Magnetization steps of spins 1/2 on a ring of 18 with third-neighbour bonds

All 18 sites have spin s = 1/2. H = Σ J Sᵢ·Sⱼ over 36 bonds:
J = 3 on 1–4, 1–16, 2–5, 2–17, 3–6, 3–18, 4–7, 5–8, 6–9, 7–10, 8–11, 9–12, 10–13, 11–14, 12–15, 13–16, 14–17, 15–18
J = 1 on the path 1–2–…–18, 1–18
Bound the lowest energy E(S) of each total spin. With M the total Sᶻ, which M are provably the ground state's in H − hM?

Bounds on E(S) are rounded outwards (lower ones down, upper ones up). Gaps, steps and percentages come from the printed numbers.

The polarized state has E(9) = 18×0.25 + 18×0.75 = 18. A magnon Σ uᵢS⁻ᵢ lowers this by ε if εuᵢ = Σⱼ J sⱼ(uᵢ − uⱼ). Here Σⱼ J sⱼ is 4 on every site, which leads to ε(ε − 3/2)²(ε − 13/2)²(ε − 8)(ε³ − (15/2)ε² + 18ε − 109/8)²(ε³ − (33/2)ε² + 90ε − 1299/8)² = 0. The largest ε is 8. Magnons are bosons whose hard cores and SᶻSᶻ repulsion (J > 0) only raise the energy, so E(9 − k) ≥ 18 − 8k, and ε is the saturation field. A mode with this ε has u = 1 on {1,3,5,7,9,11,13,15,17} and −1 on {2,4,6,8,10,12,14,16,18}.

For S = 3, split H − 6M into solvable pieces and their symmetry images, whose minima add up to a lower bound. S(A) sums the spins on the sites A, and a ⊗ b → c gives the sizes of two spins and of their sum. M′ is a piece's own M:
  2 S₁·S₄ − 2M′ is least at 1/2 ⊗ 1/2 → 0: 2×(−0.75) − 2×0 = −1.5 [18 images]
  0.5 S(1,3)·S(4,18) − 0.5M′ is least at 1 ⊗ 1 → 0: 0.5×(−2) − 0.5×0 = −1 [18 images]
Bonds in several pieces get their full J: 2×0.5 = 1 on 1–2; 2 + 2×0.5 = 3 on 1–4 (and bonds equivalent by symmetry). The pieces' fields total 2×2 + 4×0.5 = 6 on every site. The sum is −18×1.5 − 18×1 = −45, so at M = S, E(S) ≥ −45 + 6S.

A moment bound minimizes ⟨H⟩ requiring only ⟨O†O⟩ ≥ 0 for spin polynomials O of a given degree (at degree 3, scalars and vectors on connected sites), and that S² acts as S(S+1) in the moments used. From degree 2 it also uses two facts about a sector's lowest state: ⟨[H, Sᵢ·Sⱼ×Sₖ]⟩ = 0, and ⟨[O, [H, O]]⟩ ≥ 0 for O = Σ c Sᵢ·Sⱼ. At S = 3 the sizes are 9 (<0.1 s), 317 (0.7 s) and 1775 (8 s) moments. Certified bounds on E(S), with the pieces retuned for each S:
S | multiplets | magnons ≥ | pieces ≥ | degree 1 ≥ | degree 2 ≥ | degree 3 ≥ | trial ≤
8 | 17 | 10.000 | 10.000 | −22.001 | 9.999 | 9.999 | 10.000
7 | 135 | 2.000 | 2.000 | −29.112 | 2.256 | 2.477 | 2.525
6 | 663 | −6.000 | −6.000 | −35.334 | −4.853 | −4.464 | −4.327
5 | 2244 | −14.000 | −14.000 | −40.667 | −11.207 | −10.699 | −10.474
4 | 5508 | −22.000 | −20.875 | −45.112 | −16.654 | −16.152 | −15.851
3 | 9996 | −30.000 | −27.000 | −48.667 | −21.006 | −20.640 | −20.348
2 | 13,260 | −38.000 | −31.500 | −51.334 | −24.185 | −23.917 | −23.607
1 | 11,934 | −46.000 | −31.500 | −53.112 | −26.259 | −26.051 | −25.827
0 | 4862 | −54.000 | −31.500 | −54.001 | −27.237 | −27.081 | −27.024

Relative to the spectrum's width, about 18 + 27.024 = 45.024, the worst gaps to the trial energies are 60% for magnons (at S = 0), 18% for pieces (at S = 2), 71% for degree 1 (at S = 8), 1.8% for degree 2 (at S = 4) and 0.69% for degree 3 (at S = 2).

M = S is lowest wherever its trial energy − hS is below the lower bound − hS′ of every other spin S′. That proves these steps below saturation:
  M = 0 between h = 0 and −26.051 + 27.024 = 0.973
  M = 1 between h = −25.827 + 27.081 = 1.254 and −23.917 + 25.827 = 1.91
  M = 2 between h = −23.607 + 26.051 = 2.444 and −20.64 + 23.607 = 2.967
  M = 3 between h = −20.348 + 23.917 = 3.569 and −16.152 + 20.348 = 4.196
  M = 4 between h = −15.851 + 20.64 = 4.789 and −10.699 + 15.851 = 5.152
  M = 5 between h = −10.474 + 16.152 = 5.678 and −4.464 + 10.474 = 6.01
  M = 6 between h = −4.327 + 10.699 = 6.372 and 2.477 + 4.327 = 6.804
  M = 7 between h = 2.525 + 4.464 = 6.989 and 10 − 2.525 = 7.475
  M = 8 between h = 10 − 2.477 = 7.523 and 18 − 10 = 8
The widest of these, at M = 0, spans 12% of the saturation field. The graph is bipartite, so Lieb–Mattis gives S = 0 at h = 0 without any numerics.